Three quarks of masses 1, 1 and 8 with a Coulomb strength of 0.1

In the 3D continuum (ħ = 1), with no exchange symmetry imposed, H = p₁²/2 + p₂²/2 + p₃²/16 + Σ (rᵢⱼ − 1/(10rᵢⱼ)). Bound the lowest energy E at zero total momentum.

Final and intermediate bounds are rounded outwards (lower ones down, upper ones up), with their coefficients rounded in the safe direction. Gaps come from the printed numbers.

1. Sharing the kinetic energy. Each of these momenta is conjugate to its pair's separation, and is squared using p₁ + p₂ + p₃ = 0:
k₁₂ = p₁/2 − p₂/2, k₁₂² = p₁²/2 + p₂²/2 − p₃²/4
k₁₃ = 0.7p₁ − 0.3p₃, k₁₃² = 0.7p₁² − 0.21p₂² + 0.3p₃²
k₂₃ = 0.7p₂ − 0.3p₃, k₂₃² = −0.21p₁² + 0.7p₂² + 0.3p₃²
The kinetic energy is at least 0.638k₁₂² + 0.369k₁₃² + 0.369k₂₃², term by term:
p₁²: (1/2)·0.638 + 0.7·0.369 − 0.21·0.369 ≤ 1/2
p₂²: (1/2)·0.638 − 0.21·0.369 + 0.7·0.369 ≤ 1/2
p₃²: −(1/4)·0.638 + 0.3·0.369 + 0.3·0.369 ≤ 1/16

2. The pairs. H is at least the sum of three pair Hamiltonians, each its ak² plus its potential. If φu > 0 and Q = r(h − ε)(φu)/φ ≥ 0, then h ≥ ε, by Barta's inequality. The polynomial u is the series solution of Q = 0, cut off and rounded down.
As 0.638 ≥ 1/1.57, pair 12 is at least h/1.57, with h = −∇² − 0.157/r + 1.57r.
ε = 2.91, φ = exp(−2.2r): Q = −ru″ − (2 − 4.4r)u′ + (4.243 − 7.75r + 1.57r²)u.
Then u = 1 + 2.12r + 1.76r² + 0.674r³ gives Q ≥ 0.003 + 0.01316r + 0.00768r² + 1.444r³ − 2.461r⁴ + 1.058r⁵ ≥ 0, as 2.461² ≤ 4·1.444·1.058.
As 0.369 ≥ 1/2.72, pairs 13 and 23 are each at least h/2.72, with h = −∇² − 0.272/r + 2.72r.
ε = 4.10, φ = exp(−2.7r): Q = −ru″ − (2 − 5.4r)u′ + (5.128 − 11.39r + 2.72r²)u.
Then u = 1 + 2.56r + 2.59r² + 1.23r³ gives Q ≥ 0.008 + 0.02168r + 0.05512r² + 3.696r³ − 6.965r⁴ + 3.345r⁵ ≥ 0, as 6.965² ≤ 4·3.696·3.345.
So E ≥ 2.91/1.57 + 4.10/2.72 + 4.10/2.72 ≥ 4.868.

3. A Gaussian. Take ψ = exp(−(r₁₂² + 3r₁₃² + 3r₂₃²)/2), and read its coefficients as conductances, with Laplacian
L = [4, −1, −3; −1, 4, −3; −3, −3, 6].
With node 3 grounded, its inverse is [4, 1; 1, 4]/15.
The resistances Rᵢⱼ are 6 (12), 4 (13) and 4 (23), over 15. Each component of rᵢⱼ has the variance Rᵢⱼ/2, so ⟨r⟩ = 2√(R/π) and ⟨1/r⟩ = 2/√(πR), while ⟨pᵢ²⟩ = 3Lᵢᵢ/2. The kinetic energy is (3/4)(4 + 4 + 6/8) = 105/16, Σ⟨1/r⟩ = 2√(15/π)·(1/√6 + 1/√4 + 1/√4) ≥ 6.1543, and Σ⟨r⟩ = 2(√6 + √4 + √4)/√(15π) ≤ 1.8791.

4. The upper bound. Stretching that state by t gives ⟨H⟩ ≤ 105/(16t²) + 1.8791t − 0.61543/t. At t = 1.85, E ≤ 5.062.

Result: 4.868 ≤ E ≤ 5.062. The gap is 10.1% of the trial state's kinetic energy, (105/16)/1.85² ≈ 1.92. Exact pair levels, which guided each ε, would give 5.025, and a basis of Gaussians gives 5.040 (both uncertified).

Second case. With no exchange symmetry imposed, H = p₁²/2 + p₂²/2 + p₃²/16 + Σ (rᵢⱼ − 1/(4rᵢⱼ)).

1. Sharing the kinetic energy. As in the last case.

2. The pairs.
As 0.638 ≥ 1/1.57, pair 12 is at least h/1.57, with h = −∇² − 0.3925/r + 1.57r.
ε = 2.69, φ = exp(−2.3r): Q = −ru″ − (2 − 4.6r)u′ + (4.2075 − 7.98r + 1.57r²)u.
Then u = 1 + 2.103r + 1.757r² + 0.6954r³ gives Q ≥ 0.0015 + 0.0001725r + 0.0002375r² + 1.8032r³ − 2.7909r⁴ + 1.0917r⁵ ≥ 0, as 2.7909² ≤ 4·1.8032·1.0917.
As 0.369 ≥ 1/2.72, pairs 13 and 23 are each at least h/2.72, with h = −∇² − 0.68/r + 2.72r.
ε = 3.62, φ = exp(−2.8r): Q = −ru″ − (2 − 5.6r)u′ + (4.92 − 11.46r + 2.72r²)u.
Then u = 1 + 2.46r + 2.403r² + 1.105r³ gives Q ≥ 0.0012r + 0.00476r² + 3.1534r³ − 6.1272r⁴ + 3.0056r⁵ ≥ 0, as 6.1272² ≤ 4·3.1534·3.0056.
So E ≥ 2.69/1.57 + 3.62/2.72 + 3.62/2.72 ≥ 4.375.

3. A Gaussian. As in the last case.

4. The upper bound. Stretching that state by t gives ⟨H⟩ ≤ 105/(16t²) + 1.8791t − 1.5385/t. At t = 1.77, E ≤ 4.552.

Result: 4.375 ≤ E ≤ 4.552. The gap is 8.5% of the trial state's kinetic energy, (105/16)/1.77² ≈ 2.09. Exact pair levels would give 4.493, and a basis of Gaussians gives 4.516 (both uncertified).